Forces and potentials from energy bounds for ¹Σ⁺ and ³Σ⁺ in two electrons on charges 1, 1 and 1/2 (line, R = 3 bohr)

Two electrons move in the continuum around fixed point charges: X(1), X(2) and X(3) lie on a line in that order, with spacing R, where R = 3. In atomic units Ĥ = h₁ + h₂ + 1/r₁₂, with h = −∇²/2 − 1/r_X(1) − 1/r_X(2) − (1/2)/r_X(3). Energies omit the Coulomb energy among the centres, (1/2)/3 + 1/3 + (1/2)/6 ≈ 0.583. The point group is C∞v, of whose rotations about the z axis only multiples of 45° are used to sort the states. In each of the sectors ¹Σ⁺ (totally symmetric) and ³Σ⁺, the levels are E₀ ≤ E₁ ≤ …, with each multiplet counted once. What does an enclosure of E₀ prove about the exact state?

Bounds are rounded outwards (lower ones and ρ down, upper ones up), and the factor 2λ + 2c − s is rounded up. Relative widths come from the printed numbers.

Certified lower bounds on the levels of h include −1.0389 (1σ), −0.8303 (2σ), −0.5224 (3σ) and −0.3858 (4σ). Their sums bound the levels of Ĥ, as the repulsion is positive. Bazley's projection, 1/r₁₂ ≥ (Q r₁₂ Q)⁻¹ with Q spanned by the pairs of 39 orbitals, restores part of it:

sector | some low configurations without repulsion | Bazley's E₀ ≥ | Bazley's E₁ ≥
¹Σ⁺ | (1σ)² −2.0778, 1σ 2σ −1.8692, (2σ)² −1.6606 | −1.6531 | −1.3970
³Σ⁺ | 1σ 2σ −1.8692, 1σ 3σ −1.5613, 1σ 4σ −1.4247 | −1.5733 | −1.3226

A normalized ψ of K correlated Gaussians has λ = ⟨Ĥ⟩ and r = (Ĥ − λ)ψ. Even with half its kinetic energy, h is certified to stay above −1.6. So with T the electrons' kinetic energy and any s > 0, Ĥ + c ≥ (T + s)/2 for c = 3.2 + s/2. Given ρ ≤ E₁ and μ ≥ ⟨r|(Ĥ + c)⁻¹|r⟩, the weighted Temple inequality bounds λ − E₀ by ε = μ(ρ + c)/(ρ − λ). Where Bazley's bound on E₀ is closer, ε is the distance to that. The part χ of ψ orthogonal to the exact state lies above ρ and has ⟨χ|Ĥ − E₀|χ⟩ ≤ ε, so ‖χ‖² ≤ b = ε/(ρ − λ) and ⟨χ|T|χ⟩ ≤ τ = 2ε + (2λ + 2c − s)b. By hydrogen's inequality ⟨χ|1/r|χ⟩ ≤ ‖χ‖‖∇χ‖, its 1/r₁₂ is at most √(bτ), and its Σ1/r over both electrons twice that. For an operator A ≥ 0, √⟨A⟩ obeys the triangle inequality, so the exact mean lies between the two values (√⟨ψ|A|ψ⟩ ± √⟨χ|A|χ⟩)², once the larger is divided by 1 − b. Each step is rounded outwards, with μ covering the rounding of λ, and each ± has one more unit in its last digit for the rounding of the root before it.

¹Σ⁺ has ρ = −1.397, s = 1 and c = 3.7. Some smaller bases give:

K | λ | μ | ε | b | τ | √(T in ψ) ± √τ | exact T
32 | −1.6443 | 0.00136 | 0.0088 | 0.0356 | 0.129 | 0.932 ± 0.361 | [0.3, 1.8]
64 | −1.64488 | 0.000177 | 0.00165 | 0.00666 | 0.0241 | 0.932 ± 0.157 | [0.60, 1.20]
128 | −1.644950 | 1.52×10⁻⁵ | 0.000142 | 0.000573 | 0.00208 | 0.9322 ± 0.0458 | [0.78, 0.96]

At K = 256 (24 s), λ = −1.6449558 and μ = 1.59×10⁻⁶. Rounding up, ε = 0.0000148, b = 0.0000148/0.2479558 = 5.97×10⁻⁵, τ = 2·0.0000148 + 3.12·5.97×10⁻⁵ = 0.000216 and √(bτ) = 0.000114.

A | mean in ψ | its root ± √(bound in χ) | exact mean | relative width
T | 0.86898 | 0.9322 ± 0.0148 | [0.841, 0.897] | 6.4%
1/r₁₂ | 0.35025 | 0.5918 ± 0.0108 | [0.337, 0.364] | 7.7%
Σ1/r_X(1) | 1.23493 | 1.1113 ± 0.0152 | [1.201, 1.270] | 5.6%
Σ1/r_X(2) | 1.35815 | 1.1654 ± 0.0152 | [1.322, 1.394] | 5.3%
Σ1/r_X(3) | 0.54221 | 0.7363 ± 0.0152 | [0.519, 0.565] | 8.5%

³Σ⁺ has ρ = −1.323, s = 1 and c = 3.7. Some smaller bases give:

K | λ | μ | ε | b | τ | √(T in ψ) ± √τ | exact T
32 | −1.56972 | 0.000877 | 0.00358 | 0.0146 | 0.0550 | 1.025 ± 0.236 | [0.62, 1.62]
64 | −1.57006 | 0.000106 | 0.00102 | 0.00413 | 0.0156 | 1.025 ± 0.126 | [0.80, 1.34]
128 | −1.5701032 | 1.01×10⁻⁵ | 0.0000972 | 0.000394 | 0.00148 | 1.0246 ± 0.0386 | [0.97, 1.14]

At K = 256 (22 s), λ = −1.5701068 and μ = 1.17×10⁻⁶. Rounding up, ε = 0.0000113, b = 0.0000113/0.2471068 = 4.58×10⁻⁵, τ = 2·0.0000113 + 3.26·4.58×10⁻⁵ = 0.000172 and √(bτ) = 8.88×10⁻⁵.

A | mean in ψ | its root ± √(bound in χ) | exact mean | relative width
T | 1.04983 | 1.0246 ± 0.0133 | [1.022, 1.078] | 5.3%
1/r₁₂ | 0.280687 | 0.52980 ± 0.00944 | [0.270, 0.291] | 7.5%
Σ1/r_X(1) | 1.31662 | 1.1474 ± 0.0135 | [1.285, 1.348] | 4.8%
Σ1/r_X(2) | 1.30023 | 1.1403 ± 0.0135 | [1.269, 1.332] | 4.8%
Σ1/r_X(3) | 0.56757 | 0.7534 ± 0.0135 | [0.547, 0.589] | 7.4%

The total energy E is E₀ ∈ [λ − ε, λ] plus the centres' own [0.5833, 0.5834]. The virial theorem gives the force on a uniform stretch, −R dE/dR = E + ⟨T⟩:

state | E | E + ⟨T⟩ | dE/dR | the frame tends to
¹Σ⁺ | [−1.0617, −1.0615] | [−0.2207, −0.1645] | [0.054, 0.074] | shrink
³Σ⁺ | [−0.9869, −0.9867] | [0.0351, 0.0913] | [−0.031, −0.011] | expand

The exact means are ordered (with overlapping ones in braces) as follows.
T: ¹Σ⁺ < ³Σ⁺
1/r₁₂: ³Σ⁺ < ¹Σ⁺
Σ1/r_X(1): ¹Σ⁺ < ³Σ⁺
Σ1/r_X(2): {³Σ⁺, ¹Σ⁺}
Σ1/r_X(3): {¹Σ⁺, ³Σ⁺}